A ladder of bounds on the lowest ¹Σ⁺, ³Σ⁺ and ³Π levels of BLiH⁷⁺ (line with spacings R and 3R/2, R = 0.8 bohr)

Two electrons move in the continuum around fixed nuclei: Li, H and B lie on a line in that order, with spacings R and 3R/2, where R = 0.8. In atomic units Ĥ = h₁ + h₂ + 1/r₁₂, with h = −∇²/2 − 3/r_Li − 1/r_H − 5/r_B. Energies omit the nuclear repulsion, 3/0.8 + 5/1.2 + 15/2 ≈ 15.417. The point group is C∞v, of whose rotations about the z axis only multiples of 45° are used to sort the states. In each of the sectors ¹Σ⁺ (totally symmetric), ³Σ⁺ and ³Π (transforming like x), the levels are E₀ ≤ E₁ ≤ …, with each multiplet counted once. Enclose E₀.

Bounds are rounded outwards (lower ones and ρ down, upper ones up). Percentage gaps come from the printed numbers.

The simplest bound unites the centres. With the hydrogen-like g_A = −∇²/2 − 9/r_A, h = (1/3)g_Li + (1/9)g_H + (5/9)g_B, so dropping the repulsion and filling each g's shells gives at least −81 for singlets (1s²) and −50.625 for triplets (1s 2s). The states of h below −2.72 are counted by the eigenvalues above 1 of its Birman–Schwinger kernel. Expanding that in 1518 Sturmians, with a bound on the rest, shows that eigenvalue number 18 is at most 0.981, so there are only 17: 7×σ + 4×π + δ. Gaussian orbitals |i⟩ approximate those, and 7×σ + 3×π + δ more allow for correlation. Bounds on their residuals prove h ≥ Σ eᵢ|i⟩⟨i| − 2.72(1 − P), where P projects on all 32. These are the main ones used below, with their radius about the centre of charge, their mean inverse distance from each kind of centre (which shows where they sit) and their e:

orbital | √⟨r²⟩ | ⟨1/r_Li⟩ | ⟨1/r_H⟩ | ⟨1/r_B⟩ | e
1σ | 0.862 | 0.50 | 0.84 | 4.99 | −14.844
2σ | 1.17 | 2.75 | 1.52 | 0.58 | −8.476
3σ | 0.948 | 1.24 | 1.49 | 1.17 | −6.326
1π | 1.19 | 0.56 | 0.84 | 1.23 | −5.402
4σ | 1.6 | 0.40 | 0.58 | 1.31 | −4.850
2π | 1.5 | 0.90 | 0.89 | 0.71 | −4.170
5σ | 1.7 | 0.88 | 1.12 | 0.74 | −3.833
3π | 2.3 | 0.44 | 0.56 | 0.61 | −2.905
4π | 2.0 | 0.65 | 0.60 | 0.63 | −2.802

¹Σ⁺ has 14·15/2 (σ⊗σ) + 7·8/2 (π⊗π) + 2·3/2 (δ⊗δ) = 136 configurations. ³Σ⁺ has 14·13/2 (σ⊗σ) + 7·6/2 (π⊗π) + 2·1/2 (δ⊗δ) = 113 configurations. ³Π has 14·7 (σ⊗π) + 7·2 (π⊗δ) = 112 configurations. Without repulsion a configuration has its bare energy, the sum of its e. A state with an electron outside P is only known to lie above −14.844 − 2.72 = −17.564, a ceiling on every bound from these orbitals. Bazley's projection restores part of the repulsion: by Cauchy–Schwarz, 1/r₁₂ is at least the operator that is (Q r₁₂ Q)⁻¹ on a set Q of configurations and 0 elsewhere, so that replacement lowers every level.

Alone in Q, a configuration is lifted by 1/⟨r₁₂⟩, which is less than its true ⟨1/r₁₂⟩, while the others stay at their bare energies. The lowest few are:

sector | configuration | bare | ⟨r₁₂⟩ | bare + 1/⟨r₁₂⟩ | ⟨1/r₁₂⟩
¹Σ⁺ | (1σ)² | −14.844 − 14.844 = −29.688 | 0.4385 | −27.41 | 3.12
¹Σ⁺ | 1σ 2σ | −14.844 − 8.476 = −23.320 | 1.864 | −22.78 | 0.587
¹Σ⁺ | 1σ 3σ | −14.844 − 6.326 = −21.170 | 1.224 | −20.35 | 1.16
¹Σ⁺ | 1σ 4σ | −14.844 − 4.850 = −19.694 | 1.102 | −18.79 | 1.27
³Σ⁺ | 1σ 2σ | −14.844 − 8.476 = −23.320 | 1.867 | −22.78 | 0.576
³Σ⁺ | 1σ 3σ | −14.844 − 6.326 = −21.170 | 1.262 | −20.38 | 0.989
³Σ⁺ | 1σ 4σ | −14.844 − 4.850 = −19.694 | 1.135 | −18.81 | 1.05
³Σ⁺ | 1σ 5σ | −14.844 − 3.833 = −18.677 | 1.870 | −18.14 | 0.704
³Π | 1σ 1π | −14.844 − 5.402 = −20.246 | 1.094 | −19.33 | 1.11
³Π | 1σ 2π | −14.844 − 4.170 = −19.014 | 1.818 | −18.46 | 0.676
³Π | 1σ 3π | −14.844 − 2.905 = −17.749 | 2.066 | −17.26 | 0.602
³Π | 1σ 4π | −14.844 − 2.802 = −17.646 | 2.114 | −17.17 | 0.599

With Q made of all configurations of the lowest orbitals (12 s in all), each sector's first two levels are bounded as follows:

orbitals | size of Q in ¹Σ⁺ | E₀ ≥ | E₁ ≥ | size of Q in ³Σ⁺ | E₀ ≥ | E₁ ≥ | size of Q in ³Π | E₀ ≥ | E₁ ≥
1 | 1 | −27.408 | −23.320 | 0 | −23.320 | −21.170 | 0 | −20.246 | −19.014
2 | 3 | −27.406 | −22.783 | 1 | −22.785 | −21.170 | 0 | −20.246 | −19.014
3 | 6 | −27.377 | −22.762 | 3 | −22.767 | −20.334 | 0 | −20.246 | −19.014
5 | 7 | −27.372 | −22.762 | 3 | −22.767 | −20.334 | 3 | −19.332 | −19.014
8 | 13 | −27.328 | −22.761 | 7 | −22.765 | −20.328 | 8 | −19.312 | −18.413
12 | 25 | −27.312 | −22.757 | 16 | −22.762 | −20.288 | 14 | −19.310 | −18.412
17 | 39 | −27.305 | −22.757 | 27 | −22.761 | −20.278 | 32 | −19.289 | −18.391
24 | 73 | −27.197 | −22.753 | 56 | −22.757 | −20.248 | 60 | −19.278 | −18.374
32 | 136 | −26.992 | −22.750 | 113 | −22.756 | −20.227 | 112 | −19.236 | −18.345

For a normalized ψ of K symmetrized correlated Gaussians, λ = ⟨Ĥ⟩ is an upper bound and r = (Ĥ − λ)ψ is the residual. If λ < ρ ≤ E₁, then (Ĥ − E₀)(Ĥ − ρ) ≥ 0, which gives Temple's E₀ ≥ λ − ‖r‖²/(ρ − λ). Even with half its kinetic energy, h is certified to stay above −32. So with T the electrons' kinetic energy and any s > 0, Ĥ + c ≥ (T + s)/2 for c = 64 + s/2. Dividing the product by Ĥ + c discounts the residual's short wavelengths, and gives the weighted bound E₀ ≥ λ − μ(ρ + c)/(ρ − λ) for a certified μ ≥ 2⟨r|(T + s)⁻¹|r⟩. Both norms are rounded up far enough to cover the rounding of λ.

¹Σ⁺ has ρ = −22.75, s = 20 and c = 74:

K | λ | ‖r‖² | μ | Temple's bound | weighted bound | seconds
2 | −26.189 | 299 | 1.10 | −113.2 | −42.582 | 0.06
4 | −26.584 | 207 | 0.296 | −80.6 | −30.541 | 0.1
8 | −26.705 | 98.2 | 0.0355 | −51.6 | −27.166 | 0.3
16 | −26.7193 | 45.8 | 0.00557 | −38.3 | −26.7913 | 0.6
32 | −26.72163 | 21.2 | 0.000622 | −32.06 | −26.72966 | 1.4
64 | −26.721884 | 5.96 | 4.07×10⁻⁵ | −28.23 | −26.722410 | 3.6
128 | −26.7218980 | 3.18 | 2.78×10⁻⁶ | −27.523 | −26.7219339 | 11

In the last row ρ − λ = 3.9718980, so the weighted bound subtracts 2.78×10⁻⁶·51.25/3.9718980 ≤ 0.0000359.

³Σ⁺ has ρ = −20.227, s = 20 and c = 74:

K | λ | ‖r‖² | μ | Temple's bound | weighted bound | seconds
4 | −22.429 | 149 | 0.451 | −90.1 | −33.443 | 0.1
8 | −22.654 | 108 | 0.153 | −67.2 | −26.044 | 0.3
16 | −22.726 | 57.4 | 0.0305 | −45.7 | −23.383 | 0.6
32 | −22.7401 | 24.8 | 0.00427 | −32.61 | −22.8315 | 1.3
64 | −22.74195 | 10.3 | 0.000431 | −26.84 | −22.75117 | 3.1
128 | −22.742118 | 3.80 | 2.94×10⁻⁵ | −24.26 | −22.742747 | 9.3
256 | −22.7421275 | 2.05 | 4.28×10⁻⁶ | −23.558 | −22.7422191 | 35

In the last row ρ − λ = 2.5151275, so the weighted bound subtracts 4.28×10⁻⁶·53.773/2.5151275 ≤ 0.0000916.

³Π has ρ = −18.345, s = 20 and c = 74 (its Gaussians also reach ³Φ, which Bazley's bound puts above −17.564):

K | λ | ‖r‖² | μ | Temple's bound | weighted bound | seconds
4 | −19.017 | 128 | 0.244 | −209.5 | −39.226 | 0.2
8 | −19.159 | 78.0 | 0.0879 | −115.0 | −25.169 | 0.4
16 | −19.210 | 44.8 | 0.0187 | −71.1 | −20.414 | 0.9
32 | −19.219 | 20.9 | 0.00325 | −43.2 | −19.426 | 2.2
64 | −19.2213 | 10.1 | 0.000438 | −30.8 | −19.2492 | 5.5
128 | −19.22152 | 4.16 | 9.76×10⁻⁵ | −23.97 | −19.22772 | 17
256 | −19.22155 | 3.77 | 3.01×10⁻⁵ | −23.53 | −19.22347 | 57

In the last row ρ − λ = 0.87655, so the weighted bound subtracts 3.01×10⁻⁵·55.655/0.87655 ≤ 0.00192.

Here are the lower bounds together. In brackets is each one's gap to the best upper bound, relative to the ionization energy (the ion's ground energy, from a separate trial function, less this level's upper bound: −14.842 + 26.721 = 11.879 for ¹Σ⁺, −14.842 + 22.742 = 7.900 for ³Σ⁺, −14.842 + 19.221 = 4.379 for ³Π).

method | ¹Σ⁺ | ³Σ⁺ | ³Π
united centres | −81 (457%) | −50.625 (353%) | −50.625 (717%)
bare | −29.688 (25%) | −23.320 (7.3%) | −20.246 (23%)
Bazley, one configuration | −27.408 (5.8%) | −22.785 (0.54%) | −19.333 (2.5%)
Bazley, 32 orbitals | −26.992 (2.3%) | −22.756 (0.18%) | −19.236 (0.33%)
Temple | −27.523 (6.7%) | −23.558 (10%) | −23.53 (98%)
weighted | −26.7219339 (0.00030%) | −22.7422191 (0.0012%) | −19.22347 (0.044%)
E₀ ∈ | [−26.7219339, −26.7218980] | [−22.7422191, −22.7421275] | [−19.22347, −19.22155]

³Σ⁺ − ¹Σ⁺ is in [3.9796789, 3.9798064], and the first row whose bound on ³Σ⁺ proves that order is "bare". ³Π − ¹Σ⁺ is in [7.4984280, 7.5003839], and the first row whose bound on ³Π proves that order is "bare". Adding at least 15.416 for the centres puts ¹Σ⁺ above −11.306, at least 10.666 above separated ground-state B³⁺ + Li³⁺ + H⁺ (at most −(5 − 5/16)² ≤ −21.972, by a screened 1s² trial function). Adding at least 15.416 for the centres puts ³Σ⁺ above −7.327, at least 9.673 above separated ground-state B⁴⁺ + Li²⁺ + H⁺ (−25/2 − 9/2 = −17). The lowest triplet is ³Σ⁺, as the same methods give ³Π ≥ −19.22347 and at least −17.564 in every other sector. The last trial functions have these means, which are not bounds (Σ runs over the electrons, and equivalent centres are averaged):

state | kinetic energy | r₁₂ | 1/r₁₂ | Σ1/r_Li | Σ1/r_H | Σ1/r_B
¹Σ⁺ | 21.949 | 0.485 | 2.805 | 1.009 | 1.693 | 9.351
³Σ⁺ | 16.818 | 1.91 | 0.556 | 3.345 | 2.310 | 5.554
³Π | 14.791 | 1.32 | 0.924 | 1.140 | 1.714 | 5.960